A Landau-level droplet of twelve bosons at L = 25 with Gaussian repulsion: bounds from smaller clusters

Twelve bosons in the plane are restricted to one Landau level, with orbitals of angular momentum 0, 1, 2, … and total angular momentum L = 25, which leaves 1,686 states. A pair of relative angular momentum m (even) has the energy V_m = (1/2)^m, as for a Gaussian potential in the lowest level. Bound the least interaction energy E.

Bounds are rounded outwards (lower ones down, upper ones up), the certificate's constant down, and the first term of each S(x) up. Gaps come from the printed numbers.

The energy is Σ V_m n_m, where n_m ≥ 0 is the mean number of pairs with that m, so conditions on the n_m bound it from below. The m of the 66 pairs sum to 12/2 times the part of L that isn't in the centre of mass, so Σ m n_m ≤ 12·25/2 = 150, a mean m ≤ 25/11. The optimum, on the convex hull of V_m, is n₂ = 57 and n₄ = 9, with V₂ = 0.25 and V₄ = 1/16, so E ≥ 57·0.25 + 9·(1/16) → 14.81.

The guiding-centre structure factor at wave number √x is a mean square. Averaged over directions, that says S(x) = 6 exp(x/2) + Σ n_m L_m(x) ≥ 0, with Laguerre's L_m. With the first term rounded up, that optimum has S(1.5) ≈ 12.71 + 57·(−0.875) + 9·(−0.289) ≈ −39.8. Imposing it at 19 points up to x = 5 gives 24.95, at n₀ ≈ 18.04, n₂ ≈ 20.92 and n₄ ≈ 27.04 (rounded afterwards). The rounded certificate is V_m ≥ 0.69 − 0.1146 m + 0.31 L_m(1.2) for m = 0, 2, …, 24, so E ≥ 66·0.69 − 0.1146·150 − 0.31·10.94 ≥ 24.95.

Clusters give another bound. Let e_k(M) be the least energy of k particles with angular momentum M. Any k of the twelve have the same energy per pair as the whole, and a mean internal M ≤ 25(k − 1)/11, so the lower convex hull of e_k over all M ≤ 25 bounds that energy. Only M near the mean are listed, but the hull also takes in the others, bounded by diagonalization or by the hull for k − 1.
k = 3, mean M ≤ 50/11: for M = 0 to 9, e₃ ≥ 3, 3, 1.875, 1.3125, 1.3125, 1.1367, 0.5093, 0.5093, 0.4545, 0.2174. The one internal state at M = 3 has (3 V₀ + 9 V₂)/4. The hull rests on M = 3 and 6, so E ≥ (66/3)·[(16/33)·1.3125 + (17/33)·0.5093] ≥ 19.77.
k = 4, mean M ≤ 75/11: for M = 2 to 11, e₄ ≥ 4.5, 3.75, 3, 2.9999, 2.3179, 2.1029, 1.6146, 1.6146, 1.5104, 1.3657. The hull rests on M = 4 and 8, so E ≥ (66/6)·[(13/44)·3 + (31/44)·1.6146] ≥ 22.26.
k = 5, mean M ≤ 100/11: for M = 5 to 14, e₅ ≥ 5.3125, 5.1561, 4.7401, 3.9167, 3.6847, 3.2006, 3.2006, 2.661, 2.5401, 2.3853. The hull rests on M = 8 and 10, so E ≥ (66/10)·[(5/11)·3.9167 + (6/11)·3.2006] ≥ 23.27.
k = 6, mean M ≤ 125/11: for M = 7 to 16, e₆ ≥ 8.2499, 7.3168, 6.6858, 6.0822, 5.8843, 5.1822, 5.1822, 4.6537, 4.2046, 4.024. The hull rests on M = 10 and 12, so E ≥ (66/15)·[(7/22)·6.0822 + (15/22)·5.1822] ≥ 24.06.
k = 7, mean M ≤ 150/11: for M = 9 to 18, e₇ ≥ 10.8848, 9.9282, 9.3921, 8.694, 8.4692, 7.6646, 7.3585, 7.1983, 6.7238, 6.1281. The hull rests on M = 12 and 14, so E ≥ (66/21)·[(2/11)·8.694 + (9/11)·7.6646] ≥ 24.67.
k = 8, mean M ≤ 175/11: for M = 11 to 20, e₈ ≥ 13.9018, 13.1549, 12.6467, 11.7302, 11.4362, 10.612, 10.4206, 9.7373, 9.4985, 8.9542. The hull rests on M = 14 and 16, so E ≥ (66/28)·[(1/22)·11.7302 + (21/22)·10.612] ≥ 25.13.

From above, the best single configuration, in the orbitals 0¹ 2¹⁰ 5¹ (exponents are occupations), has n₀, n₂, …, n₁₄ ≈ 25.22, 17.03, 19.53, 4.22, 0, 0, 0, 0 and, from all its unrounded n_m, E ≤ 30.77. Diagonalization gives 18.97, 27.79, 11.74, 6.34, 1.09, 0.06, 0.001, 3×10⁻⁵ and E ≤ 26.76.
bound | largest matrix | E ≥ | gap/26.76 | time
pairs | 1 | 14.81 | 45% | –
pairs and S(x) | 1 | 24.95 | 6.8% | 3 ms
k = 3 | 12 | 19.77 | 26% | 7 ms
k = 4 | 27 | 22.26 | 17% | 8 ms
k = 5 | 101 | 23.27 | 13% | 10 ms
k = 6 | 136 | 24.06 | 10% | 20 ms
k = 7 | 618 | 24.67 | 7.8% | 0.2 s
k = 8 | 1090 | 25.13 | 6.1% | 0.7 s

For L = 22 to 27, the best of these methods, rerun at each L, put E in [27.64, 28.57], [26.81, 28.28], [25.97, 26.97], [25.13, 26.76], [24.45, 25.82], [23.79, 25.03].